The anatomy of a DQG certificate for the phosphaethynolate ion (PCO⁻) with C–O at 2.4 Å, (12e, 10o)

The model geometry is linear, with these bond lengths in Å: C–O 1.20; C–P 1.62. From there C–O is set to 2.4 Å, the pieces moving rigidly. H is the Coulomb Hamiltonian of 12 electrons in the 10 natural orbitals of a ¹A₁ CASSCF/cc-pVDZ solution, with 9 inner orbitals (7 a₁, 1 b₁, 1 b₂) kept full. This finite model is defined by its integrals in double precision, and its lower bounds say nothing about the continuum.

Orbitals (C2v labels; main atomic weights):
1 (b₁), 2 (b₂): O 2pπ
3 (a₁): σ(C–P); P 3p 47%, C 2s 42%
4 (b₁), 5 (b₂): π(C–P); P 3p 59%, C 2p 40%
6 (a₁): σ(C–O); C 2p 42%, O 2p 28%
7 (a₁): σ*(C–O); O 2p 68%, C 2p 15%
8 (b₁), 9 (b₂): π*(C–P); C 2p 58%, P 3p 40%
10 (a₁): σ*(C–P); P 3p 43%, C 2p 25%, C 2s 18%

The determinant Φ with occupations |2222220000⟩ lies at −453.1928 hartree. E is H's lowest singlet eigenvalue, in millihartree (mEh) from there, and −E will be called the correlation energy. Which spin and symmetry blocks of the D, Q and G conditions carry the lower bound, and which squares hold its slack?

Energy bounds are rounded outwards (lower ones down, upper ones up). The gaps and percentages that follow come from the printed numbers, except the channels' shares in Φ and Ψ, which are rounded to add up to 100%.

⟨H⟩ is linear in the one- and two-electron density matrices (the moments), so its minimum under conditions that every state obeys is a lower bound, here certified in interval arithmetic. The minimizing moments are called the optimum. With annihilators a, occupations n = a†a and their total N, ⟨B†B⟩ ≥ 0 for any linear combination B of monomials aa (D), a†a† (Q) or a†a (G). For aaa (T1) or a†aa (T2), the three-electron terms cancel in ⟨B†B + BB†⟩ ≥ 0. T2′ is ⟨B†B + CC†⟩ ≥ 0, where C is of type a†aa and B adds single annihilators to it. The moments are spin-invariant, and obey the sum rules ⟨X(N − 12)⟩ = ⟨XS_z⟩ = 0 for X = 1 or a†a. So the 12 electrons form 21 singlet and 45 triplet pairs, and the 8 holes 10 and 18. The singlet operators are P(p,q) = (a_p↑a_q↓ + a_q↑a_p↓)/√2, P(p,p) = a_p↑a_p↓ and C(p,q) = (a†_p↑a_q↑ + a†_p↓a_q↓)/√2, and the triplets are represented by R(p,q) = a_p↑a_q↑ and M(p,q) = a†_p↑a_q↓. Each condition thus splits into a singlet and a triplet channel, which are matrices with a row for each operator.

Full CI (3,588 ¹A₁ functions) gives a state Ψ with the leading weights |2222220000⟩ 0.819, |2222202000⟩ 0.054, |2221120110⟩ 0.020, |2220220200⟩ 0.018, |2222020020⟩ 0.018, |2221211100⟩ 0.0083 and occupations 1.989, 1.989, 1.969, 1.909, 1.909, 1.843, 0.169, 0.098, 0.098, 0.027. Another singlet lies only about 59 mEh higher, so an optimum may resemble a mixture of states more than Ψ. Ψ proves E ≤ −176.95 and is numerically exact, so a lower bound's gap to that is its own slack. DQG gives E ≥ −218.9 in 0.6 s, a gap of 41.95 mEh, or 24% of the correlation energy.

The multipliers found write H − L = Σ w B†B, with L the bound and w ≥ 0 in mEh, up to the sum rules and the spin average. So in Φ the squares add up to −L = 218.9 mEh. These are the largest, with the leading terms of each normalized B (all such details are uncertified).
block | terms of B that annihilate Φ | its other terms | w | ⟨B†B⟩ in Φ | product
G singlet A₁ | 0.53 C(3,10) − 0.43 C(4,8) − 0.43 C(5,9) + … | −0.20 C(8,4) − 0.20 C(9,5) + 0.18 C(6,6) − 0.12 C(4,4) − 0.12 C(5,5) + … | 932 | 0.10 | 93.2
G singlet A₁ | 0.44 C(6,7) + 0.30 C(10,10) + 0.26 C(8,8) + … | −0.37 C(1,1) − 0.37 C(2,2) + 0.29 C(3,3) + 0.23 C(4,4) + 0.23 C(5,5) + … | 1468 | 0.036 | 52.8
Q singlet A₁ | 0.51 P†(3,3) + 0.46 P†(1,1) + 0.46 P†(2,2) + … | 0.19 P†(7,7) + 0.09 P†(8,8) + 0.09 P†(9,9) + 0.05 P†(10,10) + … | 280 | 0.054 | 15.1
G triplet A₁ | 0.53 M(3,10) − 0.34 M(4,8) − 0.34 M(5,9) + … | 0.10 M(8,4) + 0.10 M(9,5) − 0.06 M(10,3) − 0.03 M(7,6) + 0.03 M(10,6) + … | 244 | 0.025 | 6.10
That is 76% of the sum.

In Ψ they add up to the gap, and the bound would be exact if every B annihilated Ψ. These are the largest there.
block | terms of B that annihilate Φ | its other terms | w | ⟨B†B⟩ in Ψ | product
G singlet A₁ | 0.44 C(6,7) + 0.30 C(10,10) + 0.26 C(8,8) + … | −0.37 C(1,1) − 0.37 C(2,2) + 0.29 C(3,3) + 0.23 C(4,4) + 0.23 C(5,5) + … | 1468 | 0.0091 | 13.4
G singlet A₁ | 0.53 C(3,10) − 0.43 C(4,8) − 0.43 C(5,9) + … | −0.20 C(8,4) − 0.20 C(9,5) + 0.18 C(6,6) − 0.12 C(4,4) − 0.12 C(5,5) + … | 932 | 0.0034 | 3.17
G singlet B₁ | 0.56 C(3,4) − 0.52 C(3,8) − 0.33 C(6,8) + … | −0.07 C(8,6) − 0.06 C(8,3) + 0.05 C(7,4) + 0.02 C(10,4) + 0.01 C(7,1) | 266 | 0.0065 | 1.73
G singlet B₂ | 0.56 C(3,5) − 0.52 C(3,9) − 0.33 C(6,9) + … | −0.07 C(9,6) − 0.06 C(9,3) + 0.05 C(7,5) + 0.02 C(10,5) + 0.01 C(7,2) | 266 | 0.0065 | 1.73
That is 48% of the sum.

Each channel's share of those two sums, over all its squares before rounding, and the bound without it:
channel | rows | in Φ | in Ψ | E ≥ without it | factor on the gap
D singlet | 55 | 3% | 6% | −222.9 | ×1.10
D triplet | 45 | < 1% | 1% | −219.6 | ×1.02
Q singlet | 55 | 16% | 12% | −259.7 | ×1.97
Q triplet | 45 | < 1% | 7% | −227.3 | ×1.20
G singlet | 100 | 73% | 62% | −1462 | ×30.6
G triplet | 100 | 8% | 12% | −227.7 | ×1.21

Without the G singlet, the optimum violates G, for example on orbitals 1, 2 [O 2pπ] and 8, 9 [π*(C–P)]. Take B₁ = a†₁↑a₉↑ and B₂ = a†₂↑a₈↑.
rounded mean of | Ψ | optimum
B₁†B₁ = (1−n₁↑)n₉↑ = n₉↑ − n₁↑n₉↑ | 0.000 | 0.063
B₂†B₂ = (1−n₂↑)n₈↑ = n₈↑ − n₂↑n₈↑ | 0.000 | 0.063
B₁†B₂ = a†₉↑a₁↑a†₂↑a₈↑ = −a†₂↑a†₉↑a₈↑a₁↑ | 0.000 | 0.134
In the last column the cross term's size exceeds the Cauchy–Schwarz limit √(0.063×0.063) = 0.063. For B = B₁ − B₂, ⟨B†B⟩ = 0.063 + 0.063 − 2×0.134 = −0.142, against 0.000 in Ψ.

Without the Q singlet, the optimum violates Q, for example on orbitals 6 [σ(C–O)] and 7 [σ*(C–O)]. Take B₁ = a†₇↑a†₇↓ and B₂ = a†₆↑a†₆↓.
rounded mean of | Ψ | optimum
B₁†B₁ = (1−n₇↑)(1−n₇↓) = 1 − n₇↑ − n₇↓ + n₇↑n₇↓ | 0.901 | 0.607
B₂†B₂ = (1−n₆↑)(1−n₆↓) = 1 − n₆↑ − n₆↓ + n₆↑n₆↓ | 0.064 | 0.006
B₁†B₂ = a₇↓a₇↑a†₆↑a†₆↓ = a†₆↑a†₆↓a₇↓a₇↑ | −0.234 | −0.293
In the last column the cross term's size exceeds the Cauchy–Schwarz limit √(0.607×0.006) = 0.060. For B = B₁ + 2B₂, ⟨B†B⟩ = 0.607 + 4×0.006 − 4×0.293 = −0.541, against 0.221 in Ψ.

Without the G triplet, the optimum violates G, for example on orbitals 6 [σ(C–O)] and 7 [σ*(C–O)]. Take B₁ = a†₇↑a₆↓ and B₂ = a†₆↑a₇↓.
rounded mean of | Ψ | optimum
B₁†B₁ = n₆↓(1−n₇↑) = n₆↓ − n₆↓n₇↑ | 0.904 | 0.841
B₂†B₂ = (1−n₆↑)n₇↓ = n₇↓ − n₆↑n₇↓ | 0.067 | 0.076
B₁†B₂ = a†₆↓a₇↑a†₆↑a₇↓ = −a†₆↑a†₆↓a₇↓a₇↑ | 0.234 | 0.288
In the last column the cross term's size exceeds the Cauchy–Schwarz limit √(0.841×0.076) = 0.253. For B = B₁ − 3B₂, ⟨B†B⟩ = 0.841 + 9×0.076 − 6×0.288 = −0.203, against 0.103 in Ψ.

Without the Q triplet, the optimum violates Q, for example on orbitals 1, 2 [O 2pπ]. For B = a†₁↑a†₂↑, B†B = (1−n₁↑)(1−n₂↑) = 1 − n₁↑ − n₂↑ + n₁↑n₂↑ has the rounded mean 0.000 in Ψ, but −0.023 in that optimum.

Without the D singlet, the optimum violates D, for example on orbitals 6 [σ(C–O)], 7 [σ*(C–O)] and 10 [σ*(C–P)]. Take B₁ = a₆↓a₆↑, B₂ = a₇↓a₇↑ and B₃ = a₁₀↓a₁₀↑.
rounded mean of | Ψ | optimum
B₁†B₁ = n₆↑n₆↓ | 0.907 | 0.869
B₂†B₂ = n₇↑n₇↓ | 0.071 | 0.100
B₃†B₃ = n₁₀↑n₁₀↓ | 0.004 | 0.013
B₁†B₂ = a†₆↑a†₆↓a₇↓a₇↑ | −0.234 | −0.263
B₁†B₃ = a†₆↑a†₆↓a₁₀↓a₁₀↑ | −0.012 | −0.027
B₂†B₃ = a†₇↑a†₇↓a₁₀↓a₁₀↑ | 0.003 | −0.015
For B = B₁ + 3B₂ + 4B₃, the last column gives ⟨B†B⟩ = 0.869 + 9×0.100 + 16×0.013 − 6×0.263 − 8×0.027 − 24×0.015 = −0.177, against 0.182 in Ψ.

Dropping a single symmetry block of G gives these lower bounds, and factors on the gap.
symmetry | rows | singlet | triplet
A₁ | 34 | −1448 (×30.3) | −227.2 (×1.20)
A₂ | 18 | −223.7 (×1.11) | −219.0 (×1.00)
B₁ | 24 | −226.5 (×1.18) | −219.6 (×1.02)
B₂ | 24 | −226.5 (×1.18) | −219.6 (×1.02)

Adding three-index channels to DQG, one at a time:
added | rows | E ≥ | gap closed | seconds
T1 doublet | 330 | −204.2 | 35% | 1.4
T1 quartet | 120 | −216.4 | 6.0% | 0.8
T2′ doublet | 1010 | −182.34 | 87% | 9.6
T2′ quartet | 450 | −205.2 | 33% | 1.9
all four | 1910 | −182.28 | 87% | 14